Three electrons on a sphere

Three electrons move on a continuous sphere of radius R = 8 bohr. In units of R and ħ²/mR², and with angular momenta l, H = Σ½lᵢ² + ΣV over three pairs, with V = 8/r along the chord r. E is the lowest level of symmetry ⁴D°.

Bounds are rounded outwards (lower ones down, upper ones up). Gaps come from the printed numbers.

Shells l = 0, 1, 2, 3, … have energies 0, 1, 3, 6, … This symmetry first occurs in the configuration spd, and has 1, 2, 1, 1, 2, 2, 2, … multiplets at kinetic energies 4, 7, 8, 9, 12, 13, 14, … So r ≤ 2 gives E ≥ 4 + 3 × 4 = 16.

In Legendre polynomials 1/r = ΣPₖ and r = 4/3 − (4/5)P₁ − (4/21)P₂ − (4/45)P₃ − … By exchange symmetry and angular momentum J, that state and the first of some other symmetries have these numbers of pairs.
pair | J | ⟨1/r⟩ = ⟨P₀⟩ + ⟨P₁⟩ + … | ⟨r⟩ | ⁴D° | ⁴P° | ⁴F° | ²D°
sp, antisymmetric | 1 | 1 − 1/3 = 2/3 | 8/5 | 1 | 1 | 1 | 0
sd, antisymmetric | 2 | 1 + 0 − 1/5 = 4/5 | 48/35 | 1 | 1 | 1 | 0
p², antisymmetric | 1 | 1 + 0 − 1/5 = 4/5 | 48/35 | 0 | 0 | 0 | 3/2
p², symmetric | 2 | 1 + 0 + 1/25 = 26/25 | 232/175 | 0 | 0 | 0 | 3/2
pd, antisymmetric | 1 | 1 − 1/15 + 1/5 − 9/35 = 92/105 | 48/35 | 0 | 1 | 0 | 0
pd, antisymmetric | 2 | 1 + 1/5 − 1/5 − 3/35 = 32/35 | 128/105 | 1 | 0 | 0 | 0
pd, antisymmetric | 3 | 1 − 2/5 + 2/35 − 3/245 = 158/245 | 1208/735 | 0 | 0 | 1 | 0
For ⁴D°, first order is 4 + 8 × (0.6667 + 0.8000 + 0.9143), so E ≤ 23.048. Bazley's V ≥ Π(ΠV⁻¹Π)⁻¹Π, with Π projecting on this configuration, puts 1/⟨r⟩ for ⟨1/r⟩, giving 4 + 8 × (0.6250 + 0.7292 + 0.8203) ≈ 21.396, but the untouched levels start at 7, so only that much is proved.

Projecting V + c on all products under a kinetic cut leaves the others above cut − 3c. For example 1/(V + 7.8) ≈ 0.0697 − 0.0226P₁ − 0.0119P₂ − 0.00725P₃ − … Against Rayleigh–Ritz there, relative to the Coulomb shift 17.4:
cut | multiplets | c | lower | upper | gap | time
12 | 5 | 0 | 12.000 | 21.707 | 56% | 10 ms
19 | 13 | 0 | 19.000 | 21.374 | 14% | 30 ms
28 | 28 | 2.2 | 21.3626 | 21.3676 | 0.029% | 70 ms
45 | 60 | 7.8 | 21.3643 | 21.3661 | 0.010% | 0.35 s
At the last cut c = 0 would give 21.3637. Altogether 21.3643 ≤ E ≤ 21.3661. In the trial state's main configurations, the projected (and trial) state has weight 0.810 (0.810) in spd, 0.066 (0.066) in pd², 0.063 (0.064) in sdf, 0.035 (0.036) in p²f and 0.011 (0.011) in pdg, and its pairs average P₁ ≈ −0.229 (−0.229), P₂ ≈ −0.121 (−0.121) and P₃ ≈ 0.015 (0.015).

The same method encloses those other symmetries' lowest levels.
symmetry | first in | first order | lowest level | against E
⁴P° | spd | 4 + 8 × (0.6667 + 0.8000 + 0.8762) ≈ 22.743 | [21.3145, 21.3176] | 0.0467 to 0.0516 below
⁴F° | spd | 4 + 8 × (0.6667 + 0.8000 + 0.6449) ≈ 20.893 | [19.94647, 19.94713] | 1.41717 to 1.41963 below
²D° | p³ | 3 + 8 × (1.2000 + 1.5600) ≈ 25.080 | [19.40537, 19.40634] | 1.95796 to 1.96073 below